Cluster expansion of a lattice gas on the ABC-stacked triangular lattice: how to share the energy among clusters

The infinite ABC-stacked triangular lattice consists of the integer points (x, y, z) with x − y ≡ z mod 3, with metric R² = x² + xy + y² + 4z². Each site has an occupation n = 0 or 1, and H = Σ V nᵢnⱼ + Σ W nᵢnⱼnₖ − Σ μ nᵢ, counting each pair once, with couplings labelled by symmetry class. W acts on every image of the equilateral triangle (2,−1,0), (0,0,0), (1,1,0) (2 per site).

class | R² | example | pairs per site
1 | 3 | (0,0,0) to (1,1,0) | 3
2 | 5 | (0,0,0) to (1,0,1) | 3
3 | 8 | (0,0,0) to (0,2,1) | 3

Bound the ground-state energy per site, E₀, for (V₁, V₂, V₃, W, μ) = (4, 1, 2, −1, 9), (5, −2, 2, −1, 5) and (8, 6, −8, −4, 5).

With spatial averages θ = ⟨n⟩, P = ⟨nᵢnⱼ⟩ and T = ⟨nᵢnⱼnₖ⟩, the energy per site is E = 3V₁P₁ + 3V₂P₂ + 3V₃P₃ + 2WT − μθ. If a cluster's energy ε averages to E over its symmetry images, then E₀ ≥ min ε. Equal shares divide each coefficient by the number of such terms in the cluster. Optimized shares, from a linear program, move weight between terms that are congruent under the lattice's symmetries. Consistent marginals also allow differences of congruent products that are not in H, which average to zero too. Every bound is checked exactly on all states. The clusters need not be nested, and a site's letter also stands for its value.

sites | cluster | terms in θ, P₁, P₂, P₃, T | states up to symmetry
6 | a (0,0,0), b (1,1,0), c (−1,2,0), d (1,0,1), e (−1,1,1), f (0,2,1) | 6, 6, 6, 3, 2 | 13
8 | a (0,1,−1), b (0,0,0), c (1,1,0), d (−1,2,0), e (1,0,1), f (−1,1,1), g (0,2,1), k (0,1,2) | 8, 6, 12, 3, 2 | 46
10 | a (2,−1,0), b (0,0,0), c (3,0,0), d (1,1,0), e (−1,2,0), f (2,2,0), g (0,3,0), k (1,0,1), l (2,1,1), m (0,2,1) | 10, 15, 9, 6, 7 | 208
13 | a (2,0,−1), b (0,1,−1), c (1,2,−1), d (2,−1,0), e (0,0,0), f (3,0,0), g (1,1,0), k (−1,2,0), l (2,2,0), m (0,3,0), o (1,0,1), p (2,1,1), r (0,2,1) | 13, 18, 18, 12, 8 | 828

The 6-site cluster can be checked by hand. The table below lists its states up to symmetry, with their sums of the terms in θ, P₁, P₂, P₃, T, and their energies.
For (4, 1, 2, −1, 9), equal shares for (θ, P₁, P₂, P₃, T) are (−3/2, 2, 1/2, 2, −1), which gives ε₁ ≥ −5/2.
For (5, −2, 2, −1, 5), equal shares are (−5/6, 5/2, −1, 2, −1), which gives ε₂ ≥ −8/3.
For (8, 6, −8, −4, 5), equal shares are (−5/6, 4, 3, −8, −4), which gives ε₃ ≥ −29/3.

abcdef | sums of its terms | 2ε₁ | 6ε₂ | 6ε₃
000000 | 0, 0, 0, 0, 0 | 0 | 0 | 0
000001 | 1, 0, 0, 0, 0 | −3 | −5 | −5
000011 | 2, 1, 0, 0, 0 | −2 | 5 | 14
000111 | 3, 3, 0, 0, 1 | 1 | 24 | 33
001001 | 2, 0, 1, 0, 0 | −5 | −16 | 8
001011 | 3, 1, 2, 0, 0 | −3 | −12 | 45
001100 | 2, 0, 0, 1, 0 | −2 | 2 | −58
001101 | 3, 1, 1, 1, 0 | 0 | 6 | −21
001111 | 4, 3, 2, 1, 1 | 4 | 19 | 16
011011 | 4, 2, 3, 1, 0 | 3 | 4 | 34
011110 | 4, 2, 2, 2, 0 | 6 | 22 | −32
011111 | 5, 4, 4, 2, 1 | 11 | 29 | 23
111111 | 6, 6, 6, 3, 2 | 20 | 48 | 30

For (4, 1, 2, −1, 9), take particles only where y ≡ 0 mod 3 (3-site cell, space group C2/m). Its moments (θ, P₁, P₂, P₃, T) are (1/3, 0, 1/9, 1/9, 0), so E₀ ≤ −2. The table gives a lowest state of each cluster under equal shares, and its lower bounds. Gaps, in brackets, are relative to the ordering energy (a uniformly random configuration’s energy minus this one’s), 1/2 + 2 = 5/2. An entry “same” repeats the bound to its left.

sites | lowest state | equal | optimized | marginals
6 | 001001 | −5/2 (20%) | same | same
8 | 10010011 | −15/4 (70%) | −9/4 (10%) | −2
10 | 0110001000 | −27/10 (28%) | −24/11 (7.3%) | same
13 | 0010100001100 | −95/39 (17%) | −24/11 (7.3%) | same

So E₀ = −2. On 8 sites equal shares pick 10010011, which, averaged over the cluster's symmetries, gives ⟨b⟩ = 1/3 but ⟨a⟩ = 1, although these are congruent. On 8 sites optimized shares still allow 00000111 (1/6), 00010010 (1/3) and 00010011 (1/2), which give ⟨bce⟩ = 0 but ⟨abc⟩ = 1/36.

For (5, −2, 2, −1, 5), take particles only where x + z ≡ 0 mod 2 (2-site cell, space group C2/m). Its moments are (1/2, 1/6, 1/3, 0, 0), so E₀ ≤ −2. Gaps, in brackets, are relative to the ordering energy, 1 + 2 = 3.

sites | lowest state | equal | optimized | marginals
6 | 001001 | −8/3 (22%) | same | same
8 | 10010011 | −4 (67%) | −25/12 (2.8%) | −2
10 | 0010100011 | −7/3 (11%) | −2 | same
13 | 0010100001100 | −86/39 (6.8%) | −2 | same

So E₀ = −2.

For (8, 6, −8, −4, 5), take particles only where y ≡ 0 mod 2 (2-site cell, space group P2/m). Its moments are (1/2, 1/6, 1/6, 1/2, 0), so E₀ ≤ −15/2. Gaps, in brackets, are relative to the ordering energy, 1 + 15/2 = 17/2.

sites | lowest state | equal | optimized | marginals
6 | 001100 | −29/3 (25%) | same | same
8 | 00011000 | −37/4 (21%) | −53/7 (0.84%) | −15/2
10 | 0110110101 | −51/5 (32%) | −15/2 | same
13 | 0111010101110 | −380/39 (26%) | −15/2 | same

So E₀ = −15/2.

The linear programs for the two largest clusters took 0.09 s on 10 sites and 0.3 s on 13 sites.